Building Bazley's bound for ¹A₁, ³A₁ and ³B₂ in BeH₂⁴⁺ (equilateral triangle, R = 0.8 bohr)

Two electrons move in the continuum around fixed nuclei: Be, H(1) and H(2) form an equilateral triangle of side R, where R = 0.8. In atomic units Ĥ = h₁ + h₂ + 1/r₁₂, with h = −∇²/2 − 4/r_Be − 1/r_H(1) − 1/r_H(2). Energies omit the nuclear repulsion, 1/0.8 + 2·4/0.8 = 11.25. The point group is C2v, with Be at (0, 0, 0.23), H(1) at (0, 0.40, −0.46) and H(2) at (0, −0.40, −0.46). In each of the sectors ¹A₁ (totally symmetric), ³A₁ and ³B₂ (transforming like y), the levels are E₀ ≤ E₁ ≤ …, with each multiplet counted once. Which configurations carry the lower bound on E₀?

Bounds are rounded outwards (lower ones down, upper ones up). Gaps and percentages come from the printed numbers.

The states of h below −1.46 are counted by the eigenvalues above 1 of its Birman–Schwinger kernel. Expanding that in 1518 Sturmians, with a bound on the rest, shows that eigenvalue number 15 is at most 0.897, so there are only 14: 7×a₁ + 3×b₂ + 3×b₁ + a₂. Gaussian orbitals |i⟩ approximate those, and 6×a₁ + 3×b₂ + 3×b₁ + a₂ more, marked °, allow for correlation. Bounds on their residuals prove h ≥ Σ eᵢ|i⟩⟨i| − 1.46(1 − P), where P projects on all 27. These are the main ones used below, with their radius about the centre of charge, their mean inverse distance from each kind of centre (which shows where they sit) and their e:

orbital | √⟨r²⟩ | ⟨1/r_Be⟩ | ⟨1/r_H(1)⟩ | e
1a₁ | 0.471 | 3.97 | 1.31 | −10.548
2a₁ | 0.924 | 1.42 | 1.63 | −4.793
1b₂ | 1.04 | 1.21 | 1.21 | −4.050
3a₁ | 1.4 | 1.14 | 0.71 | −3.316
2b₂ | 1.8 | 0.72 | 0.76 | −2.100
4a₁ | 2.0 | 0.69 | 0.73 | −2.094
5a₁ | 2.1 | 0.65 | 0.65 | −2.013
3b₂ | 2.4 | 0.58 | 0.56 | −1.852
7a₁ | 2.9 | 0.55 | 0.40 | −1.620
8a₁° | 1.9 | 1.03 | 1.15 | −0.796
4b₂° | 2.0 | 0.99 | 0.69 | −0.775
9a₁° | 2.1 | 0.99 | 0.77 | −0.635
5b₂° | 1.5 | 1.04 | 1.84 | −0.507
10a₁° | 1.5 | 1.15 | 1.10 | −0.447
11a₁° | 1.6 | 1.15 | 1.17 | −0.349
6b₂° | 0.82 | 2.60 | 1.35 | 4.036
12a₁° | 0.78 | 2.57 | 1.71 | 4.048
13a₁° | 0.75 | 5.97 | 1.19 | 6.646

Without repulsion a configuration has its bare energy, the sum of its e. A state with an electron outside P is only known to lie above −10.548 − 1.46 = −12.008, a ceiling on every bound from these orbitals. Bazley's projection restores part of the repulsion: by Cauchy–Schwarz, 1/r₁₂ is at least the operator that is (Q r₁₂ Q)⁻¹ on a set Q of configurations and 0 elsewhere, so that replacement lowers every level. A bound is set either by an eigenvalue of the matrix inside Q or by something left outside. Q starts from the lowest configuration. Each later step adds the lowest one outside if that holds the bound down, and otherwise the one that gains most at that step. The first few give a certificate: with their bare energies D on a diagonal and a rounded matrix M ≥ Q r₁₂ Q, completing squares in D + M⁻¹ − x leaves as many negative ones as there are eigenvalues below x. That is done with the exact M⁻¹ and shown rounded, without terms under 0.0005, and rounding M and x can leave it a little below the table's row for the same configurations. The conclusions use each table's last row, and not these short certificates.

¹A₁ has 13·14/2 (a₁⊗a₁) + 6·7/2 (b₂⊗b₂) + 6·7/2 (b₁⊗b₁) + 2·3/2 (a₂⊗a₂) = 136 configurations. From above, 128 correlated Gaussians give −18.7577, which leaves 2.3383 to recover from bare (1a₁)².

added to Q | its bare energy | bound set by | E₀ ≥ | recovered
(1a₁)² | −10.548 − 10.548 = −21.096 | Q's matrix | −19.271 | 78.0%
1a₁ 3a₁ | −10.548 − 3.316 = −13.864 | Q's matrix | −19.227 | 79.9%
1a₁ 13a₁° | −10.548 + 6.646 = −3.902 | Q's matrix | −19.188 | 81.6%
1a₁ 2a₁ | −10.548 − 4.793 = −15.341 | Q's matrix | −19.151 | 83.2%
1a₁ 9a₁° | −10.548 − 0.635 = −11.183 | Q's matrix | −19.130 | 84.1%
1a₁ 7a₁ | −10.548 − 1.620 = −12.168 | Q's matrix | −19.101 | 85.3%
1a₁ 11a₁° | −10.548 − 0.349 = −10.897 | Q's matrix | −19.087 | 85.9%
all 136 |  | Q's matrix | −18.900 | 93.9%

For the first three, with x = −19.193:

rows of M | rows of M⁻¹, to four decimals | diagonal of D + M⁻¹ − x
0.549  −0.139  −0.078 | 1.9165  0.2246  0.2685 | 0.0135
−0.139  1.302  −0.097 | 0.2246  0.8032  0.1496 | 6.1322
−0.078  −0.097  0.638 | 0.2685  0.1496  1.6230 | 16.9140

The quadratic form is about 16.914(v₃ + 0.016v₁ + 0.009v₂)² + 6.131(v₂ + 0.036v₁)² + 0.0012v₁². Outside Q nothing is below 1a₁ 2a₁ at −15.341, so E₀ ≥ −19.193, against the table's −19.188.

³A₁ has 13·12/2 (a₁⊗a₁) + 6·5/2 (b₂⊗b₂) + 6·5/2 (b₁⊗b₁) + 2·1/2 (a₂⊗a₂) = 109 configurations. From above, 256 correlated Gaussians give −14.2891, which leaves 1.0519 to recover from bare 1a₁ 2a₁.

added to Q | its bare energy | bound set by | E₀ ≥ | recovered
1a₁ 2a₁ | −10.548 − 4.793 = −15.341 | Q's matrix | −14.409 | 88.6%
1a₁ 4a₁ | −10.548 − 2.094 = −12.642 | Q's matrix | −14.393 | 90.1%
1a₁ 8a₁° | −10.548 − 0.796 = −11.344 | Q's matrix | −14.375 | 91.8%
2a₁ 3a₁ | −4.793 − 3.316 = −8.109 | Q's matrix | −14.367 | 92.6%
1a₁ 12a₁° | −10.548 + 4.048 = −6.500 | Q's matrix | −14.360 | 93.3%
1a₁ 5a₁ | −10.548 − 2.013 = −12.561 | Q's matrix | −14.354 | 93.8%
2a₁ 12a₁° | −4.793 + 4.048 = −0.745 | Q's matrix | −14.348 | 94.4%
all 109 |  | Q's matrix | −14.302 | 98.8%

For the first three, with x = −14.377:

rows of M | rows of M⁻¹, to four decimals | diagonal of D + M⁻¹ − x
1.074  −0.216  −0.148 | 0.9772  0.1401  0.1302 | 0.0132
−0.216  2.019  −0.552 | 0.1401  0.5635  0.1946 | 2.2985
−0.148  −0.552  1.705 | 0.1302  0.1946  0.6608 | 3.6938

The quadratic form is about 3.694(v₃ + 0.035v₁ + 0.053v₂)² + 2.288(v₂ + 0.058v₁)² + 0.0009v₁². Outside Q nothing is below 1a₁ 3a₁ at −13.864, so E₀ ≥ −14.377, against the table's −14.375.

³B₂ has 13·6 (a₁⊗b₂) + 6·2 (b₁⊗a₂) = 90 configurations. From above, 256 correlated Gaussians give −13.5736, which leaves 1.0244 to recover from bare 1a₁ 1b₂.

added to Q | its bare energy | bound set by | E₀ ≥ | recovered
1a₁ 1b₂ | −10.548 − 4.050 = −14.598 | Q's matrix | −13.694 | 88.2%
1a₁ 3b₂ | −10.548 − 1.852 = −12.400 | Q's matrix | −13.673 | 90.3%
1a₁ 4b₂° | −10.548 − 0.775 = −11.323 | Q's matrix | −13.658 | 91.8%
1a₁ 6b₂° | −10.548 + 4.036 = −6.512 | Q's matrix | −13.649 | 92.6%
1b₂ 3a₁ | −4.050 − 3.316 = −7.366 | Q's matrix | −13.641 | 93.4%
1a₁ 5b₂° | −10.548 − 0.507 = −11.055 | Q's matrix | −13.634 | 94.1%
1b₂ 10a₁° | −4.050 − 0.447 = −4.497 | Q's matrix | −13.632 | 94.3%
all 90 |  | Q's matrix | −13.586 | 98.8%

For the first three, with x = −13.659:

rows of M | rows of M⁻¹, to four decimals | diagonal of D + M⁻¹ − x
1.107  −0.282  −0.141 | 0.9562  0.1458  0.1231 | 0.0172
−0.282  2.329  −0.567 | 0.1458  0.4880  0.1683 | 1.7470
−0.141  −0.567  1.766 | 0.1231  0.1683  0.6301 | 2.9661

The quadratic form is about 2.966(v₃ + 0.042v₁ + 0.057v₂)² + 1.737(v₂ + 0.080v₁)² + 0.0010v₁². Outside Q nothing is below 1a₁ 2b₂ at −12.648, so E₀ ≥ −13.659, against the table's −13.658.

Taking out of the full Q every configuration with an orbital of one symmetry lowers the bounds by:

orbitals | ¹A₁ | ³A₁ | ³B₂
a₁ | 2.196 (to bare (1a₁)²) | 1.039 (to bare 1a₁ 2a₁) | 1.012 (to bare 1a₁ 1b₂)
b₂ | 0.038 | 0.007 | 1.012 (to bare 1a₁ 1b₂)
b₁ | 0.038 | 0.005 | 0.006
a₂ | 0.001 | under 0.001 | 0.006

The full bounds took 13 s. In the vector that attains each (uncertified), the slack comes from the projected repulsion and from replacing h by e. Those two parts reach from the unrounded bound up to that vector's own true energy, and so need not add up to the gap to the Gaussians' upper bound. That gap is also given relative to the ionization energy (the ion's ground energy, from a separate trial function, less this level's upper bound: −10.547 + 18.757 = 8.210 for ¹A₁, −10.547 + 14.289 = 3.742 for ³A₁, −10.547 + 13.573 = 3.026 for ³B₂).

sector | leading weights | true − projected repulsion | ⟨h₁ + h₂⟩ − bare | gap
¹A₁ | (1a₁)² 0.988, 1a₁ 2a₁ 0.0043, 1a₁ 3a₁ 0.0035 | 2.2515 − 2.1011 = 0.1504 | 0.0053 | 0.1423 (1.7%)
³A₁ | 1a₁ 2a₁ 0.989, 1a₁ 4a₁ 0.0044, 1a₁ 3a₁ 0.0021 | 1.0158 − 1.0052 = 0.0106 | 0.0052 | 0.0129 (0.34%)
³B₂ | 1a₁ 1b₂ 0.984, 1a₁ 3b₂ 0.010, 1a₁ 4b₂° 0.0021 | 0.9804 − 0.9699 = 0.0105 | 0.0048 | 0.0124 (0.41%)